Anticommutation bounds for the XYZ model on a 10-site fragment of the simple cubic lattice

With Pauli matrices X, Y, Z on 10 sites, H is the sum of
XᵢXⱼ + 3YᵢYⱼ − 4ZᵢZⱼ on i–j = 1–2, 1–4, 2–3, 2–5, 4–5, 5–6, 6–7, 6–9, 7–10, 8–9, 9–10
Bound its lowest eigenvalue E₀.

Bounds, including those on the stars' eigenvalues, are rounded outwards (lower ones down, upper ones up). Percentages come from the printed bounds.

The 33 terms alone give E₀ ≥ −11×1 − 11×3 − 11×4 = −88. If strings P anticommute in pairs, (Σ cP)² = Σ c². Split H into such groups, and add up their minima:
  X₁X₂ + 3Y₂Y₃ − 4Z₂Z₅ ≥ −√26
  3Y₁Y₂ − 4Z₂Z₃ ≥ −5
  −4Z₁Z₂ + 3Y₁Y₄ ≥ −5
  −4Z₁Z₄ + 3Y₄Y₅ ≥ −5
  X₂X₅ − 4Z₄Z₅ + 3Y₅Y₆ ≥ −√26
  3Y₂Y₅ + X₄X₅ − 4Z₅Z₆ ≥ −√26
  3Y₆Y₇ − 4Z₇Z₁₀ ≥ −5
  −4Z₆Z₇ + 3Y₇Y₁₀ ≥ −5
  X₆X₉ − 4Z₈Z₉ + 3Y₉Y₁₀ ≥ −√26
  3Y₆Y₉ + X₈X₉ − 4Z₉Z₁₀ ≥ −√26
  −4Z₆Z₉ + 3Y₈Y₉ + X₉X₁₀ ≥ −√26
  the 5 terms left, one by one, ≥ −5
So E₀ ≥ −6×√26 − 5×5 − 5×1 ≥ −60.595.

Halving some terms between two groups does better:
  X₁X₂ + 3Y₂Y₃ − 4Z₂Z₅ ≥ −√26
  3Y₁Y₂ − 4Z₂Z₃ + X₂X₅ ≥ −√26
  −2Z₁Z₂ + X₁X₄ ≥ −√5
  −2Z₁Z₂ + X₂X₃ + 1.5Y₂Y₅ ≥ −√7.25
  3Y₁Y₄ − 4Z₄Z₅ ≥ −5
  −4Z₁Z₄ + 3Y₄Y₅ ≥ −5
  1.5Y₂Y₅ + X₄X₅ − 4Z₅Z₆ ≥ −√19.25
  X₅X₆ − 2Z₆Z₇ + 1.5Y₆Y₉ ≥ −√7.25
  3Y₅Y₆ + X₆X₇ − 2Z₆Z₉ ≥ −√14
  3Y₆Y₇ − 4Z₇Z₁₀ ≥ −5
  −2Z₆Z₇ + X₇X₁₀ ≥ −√5
  X₆X₉ − 4Z₈Z₉ + 3Y₉Y₁₀ ≥ −√26
  1.5Y₆Y₉ + X₈X₉ − 2Z₉Z₁₀ ≥ −√7.25
  −2Z₆Z₉ + 3Y₈Y₉ + X₉X₁₀ ≥ −√14
  3Y₇Y₁₀ − 2Z₉Z₁₀ ≥ −√13
So E₀ ≥ −3×√26 − 2×√5 − 3×√7.25 − 3×5 − √19.25 − 2×√14 − √13 ≥ −58.324.

Or split H into stars, each with half of each of one site's bonds. Their lowest eigenvalues are at least −4.553 for {1,4,7,10}, −6.646 for {2,5,6,9} and −3.001 for {3,8}, so E₀ ≥ −50.798.

From above, take a stabilizer state with Z₁Z₂ = Z₁Z₄ = Z₂Z₃ = Z₂Z₅ = Z₅Z₆ = Z₆Z₇ = Z₆Z₉ = Z₇Z₁₀ = Z₈Z₉ = +1. Then Z₄Z₅ = Z₁Z₂·Z₁Z₄·Z₂Z₅ = +1 and Z₉Z₁₀ = Z₆Z₇·Z₆Z₉·Z₇Z₁₀ = +1. The other 22 terms average 0, as each anticommutes with one of these (X₁X₂ with Z₁Z₄, Y₁Y₂ with Z₁Z₄, X₁X₄ with Z₁Z₂, Y₁Y₄ with Z₁Z₂, X₂X₃ with Z₁Z₂, Y₂Y₃ with Z₁Z₂, X₂X₅ with Z₁Z₂, Y₂Y₅ with Z₁Z₂, …). So E₀ ≤ −11×4 = −44.

Diagonalization certifies −46.56616 ≤ E₀ ≤ −46.56615. Relative to that upper bound, the groups are 25% off, the stars 9.1% and the stabilizer state 5.5%. A moment bound minimizes ⟨H⟩ requiring only ⟨O†O⟩ ≥ 0, for O in the span of 1 and:
  the 30 single Paulis (75 moments after symmetry): no gain over −88
  the 33 terms, knowing only which anticommute (Lovász): E₀ ≥ −57.394, 23% off
  the terms, with their true products (216 moments): E₀ ≥ −48.816, 4.8% off
  + all strings on a site or bond (486 moments, 0.2 s): E₀ ≥ −47.172, 1.3% off
  + products of touching terms (2025 moments, 4 s): E₀ ≥ −46.601, 0.075% off

Uncertified means of each type of term:
term | Lovász | last relaxation | a ground state
XX | −0.372 | 0.215 | 0.213
YY | −0.587 | −0.281 | −0.275
ZZ | 0.771 | 0.902 | 0.905